Barta bounds for the 3dσ level of AlH¹³⁺ at R = 1.5

An electron in ℝ³ has H = −½Δ − 13/r_A − 1/r_B in atomic units, with A and B fixed 1.5 apart. With ξ = (r_A+r_B)/1.5 and η = (r_B−r_A)/1.5, 3dσ is f(ξ)g(η), where f has no node and g has 2 nodes. We enclose its energy E without any integral.

Bounds are rounded outwards (lower ones down, upper ones up). Gaps come from the printed bounds.

For E = −(8/9)p², 2r_Ar_B(H−E) acts on fg as the sum of
X = −(ξ²−1)∂² − 2ξ∂ + p²(ξ²−1) − 21ξ and Y = −(1−η²)∂² + 2η∂ + p²(1−η²) − 18η.
X's lowest eigenvalue α and Y's third β grow with p and cancel at 3dσ, so α + β ≥ 0 at some p proves E ≥ −(8/9)p². Barta's inequality, applied between the nodes, keeps them within the ranges of Xf/f and Yg/g for trial functions with the right numbers of nodes. These ratios have poles unless Xf and Yg vanish at the nodes.

From below, take p = 3.46, t = (ξ−1)/(ξ+1) in [0,1), and f = (ξ+1)^(2.0347) e^(−3.46ξ)h(t). Then Xf/f has the term (6.92×3.0347 − 21)ξ ≥ 0.000124, and the rest is −16.1148 − 4.1400t − [t(1−t)²h″ + (1 − 11.7706t − 3.0694t²)h′]/h. Put h = exp(∫v dt) with v = 0.3446. That makes the rest
−16.4594 − 0.2026t + 1.2952t² − 0.1187t³,
whose turning and end values are −16.4594 at t = 0, −16.4674 at 0.08 and −15.4856 at 1. Adding the ξ term's 0.000124, α ≥ −16.468.
Put g = (η−0.5133)(η−0.9165)exp(∫v dη) with v = ℓ + (η−0.5133)(η−0.9165)(−0.1237 + 0.215η), where ℓ ≈ 3.0881 + 0.1733η has the least degree that makes Yg vanish at 0.5133 and 0.9165. Then Yg/g = 11.9716 − 18η − 11.9716η² − (1−η²)(9.6317 + 1.8729η − 1.7637η² + 0.9137η³ + 0.3799η⁴ − 0.1854η⁵ + 0.0462η⁶) + 2η(3.0299 + 0.4514η − 0.4311η² + 0.215η³) − (−14.1662 − 13.9577η − 0.1871η² + 1.1096η³ − 0.86η⁴), the last bracket coming from differentiating the factor (η−0.5133)(η−0.9165). That is
16.5061 + 0.1447η + 0.5136η² − 1.0126η³ − 0.8536η⁴ + 1.0991η⁵ + 0.3337η⁶ − 0.1854η⁷ + 0.0462η⁸,
whose turning and end values are 16.5003 at η = −1, 16.6726 at −0.73, 16.4976 at −0.11, 16.5718 at 0.41, 16.4979 at 0.82 and 16.5917 at 1. So β ≥ 16.497, α + β ≥ 0.029, and E ≥ −(8/9)(3.46)² ≥ −10.642. Here and below, coefficients are shown rounded, but each step and value uses the exact ones.

From above, take p = 3.43, and f = (ξ+1)^(2.0612) e^(−3.43ξ)h(t). Then Xf/f has the term (6.86×3.0612 − 21)ξ ≤ −0.000168, and the rest is −16.2010 − 4.2485t − [t(1−t)²h″ + (1 − 11.5976t − 3.1224t²)h′]/h. Put h = exp(∫v dt) with v = 0.2886. That makes the rest
−16.4896 − 0.9848t + 1.0677t² − 0.0833t³,
whose turning and end values are −16.4896 at t = 0, −16.7256 at 0.49 and −16.4900 at 1. Adding the ξ term's −0.000168, α ≤ −16.489.
Put g = (η−0.5118)(η−0.9161)exp(∫v dη) with v = ℓ + (η−0.5118)(η−0.9161)(−0.1041 + 0.1295η), where ℓ ≈ 3.0931 + 0.1441η has the least degree that makes Yg vanish at 0.5118 and 0.9161. Then Yg/g = 11.7649 − 18η − 11.7649η² − (1−η²)(9.6211 + 1.5742η − 1.2462η² + 0.5841η³ + 0.1751η⁴ − 0.0749η⁵ + 0.0168η⁶) + 2η(3.0443 + 0.3535η − 0.2890η² + 0.1295η³) − (−14.2769 − 13.5702η − 0.3558η² + 0.7862η³ − 0.518η⁴)
= 16.4206 + 0.0845η + 0.1652η² − 0.3742η³ − 0.6443η⁴ + 0.6590η⁵ + 0.1583η⁶ − 0.0749η⁷ + 0.0168η⁸,
whose turning and end values are 15.8221 at η = −1, 16.4148 at −0.38, 16.4121 at −0.20, 16.4485 at 0.36, 16.3780 at 0.87 and 16.4111 at 1. So β ≤ 16.449, α + β ≤ −0.04, and E ≤ −(8/9)(3.43)² ≤ −10.45.

At p = 3.46, α's floor −16.468 becomes −20.26 without the coefficient 0.3446. At p = 3.46, β's floor 16.497 becomes 12.07 with the node 0.5133 at 0.4633, 3.52 with the node 0.5133 at 0.5633, −61.40 with the node 0.9165 at 0.8665, −295.65 with the node 0.9165 at 0.9665, 15.78 without the coefficient −0.1237 and 15.25 without the coefficient 0.215. Without (ξ+1)^(2.0347), Xf/f would fall like −14.08ξ and give no bound.

Tuning p, the nodes and the polynomials in the two exponents, of the listed degrees in t and η, gives these bounds on E. It starts from a fit to the finite-difference results below. The slack is how far the floors lie under α and β at the true p.
degrees | lower | upper | gap/(−E) | slack under α, β | time
0, 2 | −14.1 | −10.1 | 38% | 4, 0.9 | 60 ms
0, 3 | −13.1 | −10.2 | 27% | 4, 0.2 | 70 ms
1, 4 | −10.62 | −10.50 | 1.1% | 0.007, 0.05 | 0.1 s
1, 5 | −10.590 | −10.522 | 0.64% | 0.007, 0.008 | 0.1 s
2, 6 | −10.5804 | −10.5775 | 0.027% | 0.001, 0.001 | 0.1 s
3, 8 | −10.57895 | −10.57823 | 0.0068% | 7×10⁻⁶, 0.0004 | 0.1 s
4, 10 | −10.578679 | −10.578661 | 0.00017% | 1×10⁻⁶, 1×10⁻⁵ | 0.2 s

Finite differences, uncertified, give E ≈ −10.5787 and α = −β ≈ −16.49, with g vanishing at η ≈ 0.513 and 0.916.